Effective mass along ∇x from the ground state's density, in a body-centred tetragonal lattice with space group I4₁md

In the infinite continuum, H = −∇² + (∇²√ρ)/√ρ has ground state √ρ, where

ρ = 1 − 0.2 C₁ − 0.7 C₂
C₁ = cos x cos z − cos y sin z
C₂ = cos x cos y cos 2z

The coordinates are the phases of the reciprocal basis vectors, in which ∇² = ∂x² + ∂y² + 0.25∂z². For small k along ∇x the lowest band is φ|k|². Bound φ = m/m*, which is also a mean-field condensate's superfluid fraction at this density.

Bounds are rounded outwards (lower ones down, upper ones up). Percentages come from the printed numbers.

For periodic u, the state √ρ exp(iκ(x + u)) has energy κ²J, where J = ⟨ρ|∇(x + u)|²⟩ is a mean over the cell. The best u is exact to order κ², so φ = min J. Subdividing the cell proves 0.09 ≤ ρ ≤ 1.91, so φ ≥ 0.09. By Cauchy–Schwarz, any conserved current also gives a lower bound. A uniform one gives φ ≥ 1/⟨1/ρ⟩ ≥ 0.88, and straight streamlines (Leggett) the mean of each line's harmonic mean, φ ≥ 0.91. At fixed x, ρ averages to 1, so no u(x) improves on φ ≤ 1.

Any u has a residual r = ∇·ρ∇(x + u), and correcting it would lower J by exactly ⟨r (−∇·ρ∇)⁻¹ r⟩. Replacing ρ there by its extremes puts the minimum between J − R/0.09 and J − R/1.91, where R = ⟨r (−∇²)⁻¹ r⟩. These 14 waves are needed, with −∇²f = tf:

wave | t | mean square
f₁ = sin x cos z | 1.25 | 1/4
f₂ = sin x cos y cos 2z | 3 | 1/8
f₃ = sin x sin z | 1.25 | 1/4
f₄ = sin x cos y sin 2z | 3 | 1/8
f₅ = sin x sin 3z | 3.25 | 1/4
f₆ = sin 2x | 4 | 1/2
f₇ = sin 2x cos 2z | 5 | 1/4
f₈ = sin 2x cos y cos z | 5.25 | 1/8
f₉ = sin x cos 2y sin z | 5.25 | 1/8
f₁₀ = sin 2x cos y cos 3z | 7.25 | 1/8
f₁₁ = sin x cos 2y sin 3z | 7.25 | 1/8
f₁₂ = sin 2x cos 2y | 8 | 1/4
f₁₃ = sin 2x cos 4z | 8 | 1/4
f₁₄ = sin 2x cos 2y cos 4z | 12 | 1/8

∇x·∇C₁ = −f₁ and ∇x·∇C₂ = −f₂. So u = 0 has r = 0.2 f₁ + 0.7 f₂ and R = 0.2²×(1/4)/1.25 + 0.7²×(1/8)/3 ≈ 0.02842, giving 0.684 ≤ φ ≤ 0.986, which gains nothing from below. Next vary u in f₁ and f₂.

−∇·(C₁∇f₁) = −(3/4) f₄ + (1/2) f₆ + (5/8) f₇
−∇·(C₂∇f₁) = (7/16) f₈ + (11/16) f₁₀
−∇·(C₁∇f₂) = (3/8) f₃ − (5/8) f₅ + (7/8) f₈ + (7/8) f₉ + (9/8) f₁₀ − (9/8) f₁₁
−∇·(C₂∇f₂) = (1/4) f₆ + (1/2) f₁₂ + (1/2) f₁₃ + (3/4) f₁₄

With coefficients c₁ and c₂, J = 1 − 0.1 c₁ − 0.175 c₂ + 0.3125 c₁² + 0.375 c₂². Near its minimum, u = 0.16 f₁ + 0.23 f₂ has J ≈ 0.9716 and
r = 0.01 f₂ + 0.01725 f₃ − 0.024 f₄ − 0.02875 f₅ + 0.05625 f₆ + 0.02 f₇ + 0.08925 f₈ + 0.04025 f₉ + 0.12875 f₁₀ − 0.05175 f₁₁ + 0.0805 f₁₂ + 0.0805 f₁₃ + 0.12075 f₁₄.
Then R ≈ 0.001684 (its largest parts being 23% from f₆, 17% from f₁₀ and 12% from f₁₂), so 0.952 ≤ φ ≤ 0.971. The best u has the symmetry of ∇x·∇ρ, and all such waves up to a cutoff give:

symmetrized waves in u | J ≤ | φ ≥ | φ ≤ | width/(1 − φ) | time
5 with t ≤ 3 | 0.972 | 0.953 | 0.971 | 59% | 5 ms
14 with t ≤ 5.25 | 0.971 | 0.959 | 0.971 | 39% | 0.9 ms
31 with t ≤ 10 | 0.9699 | 0.9661 | 0.9697 | 12% | 1 ms
76 with t ≤ 17.25 | 0.96944 | 0.96875 | 0.96941 | 2.2% | 6 ms
171 with t ≤ 29.25 | 0.969340 | 0.969246 | 0.969335 | 0.29% | 3 ms
380 with t ≤ 51 | 0.969324 | 0.969310 | 0.969324 | 0.046% | 21 ms

So 1.031646 ≤ m*/m ≤ 1.031662. Second order in ρ − 1 gives 1 − 0.02842, which is provably too high, by about 7.4% of 1 − φ. Along ∇z, φ lies in [0.9735, 0.9736], so that direction is lighter.

Changing the modulation gives:

ρ | second order | certified φ
1 − 0.1 C₁ − 0.35 C₂ | 0.9929 | [0.9927, 0.9928]
1 − 0.7 C₂ | 0.9796 | [0.9786, 0.9787]
1 − 0.2 C₁ | 0.9920 | [0.9919, 0.9920]